Certified bond orders and charges of a six-site cluster with nine bonds in the Hubbard model

The six sites have one orbital each, and the nine bonds are 1–2–3–4, 5–6, 1–3, 1–4, 2–4, 2–5 and 3–5. The Hamiltonian is H = −t Σ hᵢⱼ + U Σ nᵢ↑nᵢ↓, where hᵢⱼ = Σσ (c†ᵢσ cⱼσ + h.c.) hops along a bond. Here t = −1 and U = 1, so energies are in units of |t|.

Consider the lowest state of this finite lattice model with six electrons and total spin S = Sᶻ = 0, or the equal mixture if there are several. We bound its expectation values of 12 local operators X, such as h₁₂, n₂, n₆↑n₆↓ and S₁·S₄. A bond's order is ⟨hᵢⱼ⟩/2.

Bounds are rounded outwards (lower ones down, upper ones up, after a tiny safety margin that can shift even round values). Ratios and percentages come from the printed numbers.

The one-electron levels are −1.877, −1 (twice), −0.476, 1 and 3.354, so six free electrons close a shell below a gap of 0.524. A Lanczos vector of spin 0 over 400 determinants shows that the lowest singlet has ⟨H⟩ ≤ −6.1616, against −6.0527 for the best determinant found, a correlation energy of 0.1089. So that singlet's ⟨X⟩ lies between the least and greatest values over all moments that obey its ceiling on ⟨H⟩, make ⟨A†B⟩ a positive semidefinite matrix, and have ⟨A†Z⟩ = 0 for Z = Σnᵢ − 6 and the total Sᶻ and S⁺. They are also invariant under spin rotations and the four permutations of the sites that preserve H. A and B run over 1, cᵢσ, nᵢ, nᵢ↑nᵢ↓, cᵢ↑cᵢ↓ and the spins Sᵢ and the families below, together with adjoints, spin-rotated images and i ↔ j.

level | added | moments | ⟨H⟩ ≥ | room under the ceiling | room/correlation energy | seconds for all X
1 | nᵢ↓cᵢ↑ on the 6 sites | 84 | −6.3788 | 0.2172 | 199% | 1.1
2 | Sᶻᵢcⱼ↑ + S⁻ᵢcⱼ↓ on the 9 bonds; Sᶻᵢcₖ↑ + S⁻ᵢcₖ↓ on the 4 pairs i, k two bonds apart | 221 | −6.1891 | 0.0275 | 25% | 2.7
3 | nᵢcⱼ↑ on the 9 bonds; c†ⱼ↓cᵢ↑cᵢ↓ on the 9 bonds; c†ᵢσ cⱼσ′ and cᵢσ cⱼσ′ on the 9 bonds | 518 | −6.1650 | 0.0034 | 3.1% | 12
4 | stationarity conditions, ⟨[H, A†B]⟩ = 0, true of any eigenstate, for A and B of the form cᵢ↑ or nᵢ↓cᵢ↑ | 518 | −6.1641 | 0.0025 | 2.3% | 11

Each end of each interval on ⟨X⟩ has its own verified certificate.

X | free electrons | level 1 | level 2 | level 3 | level 4 | symmetry-averaged trial state
h₁₂ | −0.479 | [−0.85, −0.21] | [−0.483, −0.299] | [−0.4082, −0.3464] | [−0.3849, −0.3711] | −0.3744
h₁₄ | −1.667 | [−1.87, −0.21] | [−1.78, −1.35] | [−1.7056, −1.5784] | [−1.6735, −1.6198] | −1.6594
h₂₃ | −1.311 | [−1.65, 0.07] | [−1.52, −1.07] | [−1.454, −1.344] | [−1.425, −1.376] | −1.414
h₂₅ | −1.025 | [−1.15, −0.53] | [−1.025, −0.829] | [−0.9730, −0.9056] | [−0.9459, −0.9318] | −0.9407
h₅₆ | −0.812 | [−1.76, −0.64] | [−1.36, −0.94] | [−1.213, −1.068] | [−1.160, −1.125] | −1.139
h₁₂ − h₁₄ | 1.188 | [−0.55, 1.63] | [0.89, 1.46] | [1.1801, 1.3517] | [1.2362, 1.3017] | 1.2850
n₂ | 1.344 | [0.84, 1.46] | [1.161, 1.322] | [1.2413, 1.2877] | [1.2564, 1.2723] | 1.2676
n₆ | 0.216 | [0.16, 1.19] | [0.27, 0.59] | [0.3485, 0.4507] | [0.3818, 0.4113] | 0.3900
n₂↑n₂↓ | 0.452 | [0.01, 0.52] | [0.278, 0.415] | [0.3474, 0.3886] | [0.3613, 0.3764] | 0.3716
n₆↑n₆↓ | 0.012 | [−0.01, 0.30] | [0.005, 0.070] | [0.0170, 0.0392] | [0.0241, 0.0302] | 0.0267
S₁·S₂ | −0.021 | [−0.65, 0.16] | [−0.035, −0.001] | [−0.0164, −0.0096] | [−0.0148, −0.0115] | −0.0124
S₁·S₄ | −0.261 | [−0.70, 0.70] | [−0.460, −0.311] | [−0.4010, −0.3518] | [−0.3802, −0.3687] | −0.3754

Level 2 proves that ⟨h₁₂⟩ > ⟨h₁₄⟩ and that the interaction lowers ⟨S₁·S₄⟩. Level 3 proves that the interaction raises ⟨n₆↑n₆↓⟩. Subtracting level 4's intervals of h₁₂ and h₁₄ would give [1.2349, 1.3024], 1.03 times as wide as bounding the difference itself.

A worse trial state raises the ceiling. At level 3 the interval for h₁₄ then grows like this:

ceiling raised by | room | interval | width/√room
0 | 0.0034 | [−1.7056, −1.5784] | 2.2
0.003 | 0.0064 | [−1.7246, −1.5478] | 2.2
0.01 | 0.0134 | [−1.7532, −1.4925] | 2.3
0.05 | 0.0534 | [−1.8289, −1.2724] | 2.4

From the first row to the third, the width goes as the room to the power 0.52, near the ½ expected if the least energy at fixed ⟨X⟩ is quadratic in ⟨X⟩.